Sum-rule bounds on the polarizability of HNF⁺

HNF⁺ lies in the yz plane, with z pointing from N to F and H on the +y side. It has N–H = 1.07 Å, N–F = 1.23 Å and ∠HNF = 106°. Ĥ is the Coulomb Hamiltonian of 8 electrons (8 more are frozen) in 8 orbitals: 5a′² 6a′² 1a″² 7a′² of Hartree–Fock (RHF) in aug-cc-pVDZ, and the 4 virtual combinations spanning their coupled response to an electric field along x. Its rounded integrals define a finite-basis problem, not the continuum one. Energies are in Eh, with totals counted from E(RHF) = −153.952 Eh. The Fock levels are 5a′ −1.221 (58% on F), 6a′ −1.141 (59% on F), 1a″ −1.117 (84% on F), 7a′ −0.912 (63% on N), v₁ −0.292 (84% on N), v₂ 0.244, v₃ 0.273 and v₄ 0.846. Percentages are uncertified weights of orbitals on atoms and, below, of vectors in excitations i → a of the RHF determinant (only the largest are listed).

ψ is the lowest of 900 ¹A′ states (in Cs). An excited state n, at ω above it, has strength s = |⟨n|X|ψ⟩|², where X sums the electrons' coordinates. Bound α_xx = 2Σs/ω in atomic units, from the sums m_k = Σsωᵏ, which are expectation values in ψ, and a sharp floor under ω. Bounds are rounded outwards. Widths are taken from the printed bounds; other table entries, intermediate steps and diagnostics use unrounded values.

X takes ψ into 864 excited ¹A″ states, as 43% 1a″ → v₂, 17% 5a′ → v₃ and 15% 6a′ → v₄. The lowest (98% 7a′ → v₁) has ω ≥ Δ = 0.163. Both ψ and Δ come from an untimed diagonalization, and are then verified. The sums are m₀ = 2.20075, m₁ = 2.47924, m₂ = 3.12975 and m₃ = 4.23318. Putting every ω at Δ gives Unsöld's α_xx ≤ 2m₀/Δ = 4.4015/0.163 ≈ 27.1. The mean is a₁ = m₁/m₀ = 1.1265, so by convexity α_xx ≥ 4.4015/1.1265 ≈ 3.90. With the variance b₁² = m₂/m₀ − a₁² ≈ 0.1530, the worst case is a 2×2 matrix with elements a₁, b₁ and a* that has one level at Δ. That needs a* = 0.163 + 0.1530/(1.1265 − 0.163) ≈ 0.3218, so α_xx ≤ 4.4015/(1.1265 − 0.1530/0.3218) ≈ 6.77. From m₃ the true element is a₂ ≈ 0.9739, and 4.4015/(1.1265 − 0.1530/0.9739) ≈ 4.54 is a lower bound again. In general the sums through m_2k fix k Lanczos steps, and α_xx = 2m₀/(a₁ − b₁²/(a₂ − b₂²/…)). As the derivatives of 1/ω alternate in sign, this is too low when cut off after a_k (Gauss), and too high when closed by the a* that puts a pole at Δ (Radau):
k | a_k | b_k | a* | α_xx ≥ | ≤ | width/middle
1 | 1.127 | 0.3912 | 0.3218 | 3.90 | 6.77 | 54%
2 | 0.9739 | 0.6414 | 0.7938 | 4.54 | 5.57 | 20%
3 | 1.248 | 0.8588 | 1.789 | 4.95 | 5.45 | 9.6%
4 | 2.939 | 1.346 | 1.738 | 5.15 | 5.39 | 4.6%
5 | 3.182 | 1.536 | 1.796 | 5.23 | 5.36 | 2.5%
6 | 3.403 | 1.952 | 2.533 | 5.274 | 5.340 | 1.2%
7 | 3.893 | 2.101 | 3.406 | 5.300 | 5.336 | 0.68%
8 | 4.971 | 2.364 | 3.735 | 5.317 | 5.334 | 0.32%
9 | 4.987 | 2.057 | 3.540 | 5.3272 | 5.3333 | 0.11%

The 9 steps take 8 ms. At k = 2, Gauss puts the rounded strengths 0.890 at 0.652 and 1.311 at 1.449, and Radau 0.165 at 0.163, 1.512 at 1.034 and 0.524 at 1.697. The uncertified spectrum's main lines are 0.117 at 0.163 (98% 7a′ → v₁), 0.699 at 0.976 (88% 1a″ → v₂) and 0.391 at 1.135 (59% 5a′ → v₃). Radau's pole at Δ gives 36% of its bound, and the real level 27% of α_xx. The upper side has 23% of the unrounded slack. The oscillator strengths sum to 2m₁ = 4.96, against 8 active electrons.

For comparison, coupled Hartree–Fock with all electrons and all of aug-cc-pVDZ gives α_xx = 6.53 (uncertified). At a frequency ν < 0.163, 2/ω becomes 1/(ω − ν) + 1/(ω + ν). At k = 9, the ν² coefficient of α_xx lies in [57.9, 59.8], and α_xx(ν) in:
ν | k = 1 | k = 2 | k = 9
0.049 | [3.91, 7.15] | [4.55, 5.78] | [5.478, 5.490]
0.098 | [3.93, 8.95] | [4.61, 6.75] | [6.145, 6.204]
0.15 | [3.97, 27.93] | [4.71, 16.83] | [11.2, 13.5]

Changing N–F from 1.23 Å, with new orbitals:
N–F | Δ | m₀ | a₁ | b₁ | α_xx at k = 1 | at k = 9
1.40 Å | 0.156 | 2.171 | 1.121 | 0.384 | [3.87, 6.76] | [5.4275, 5.4359]
1.70 Å | 0.160 | 2.151 | 1.119 | 0.378 | [3.84, 6.56] | [5.4331, 5.4388]
2.00 Å | 0.158 | 2.059 | 1.031 | 0.433 | [3.99, 7.81] | [5.569, 5.583]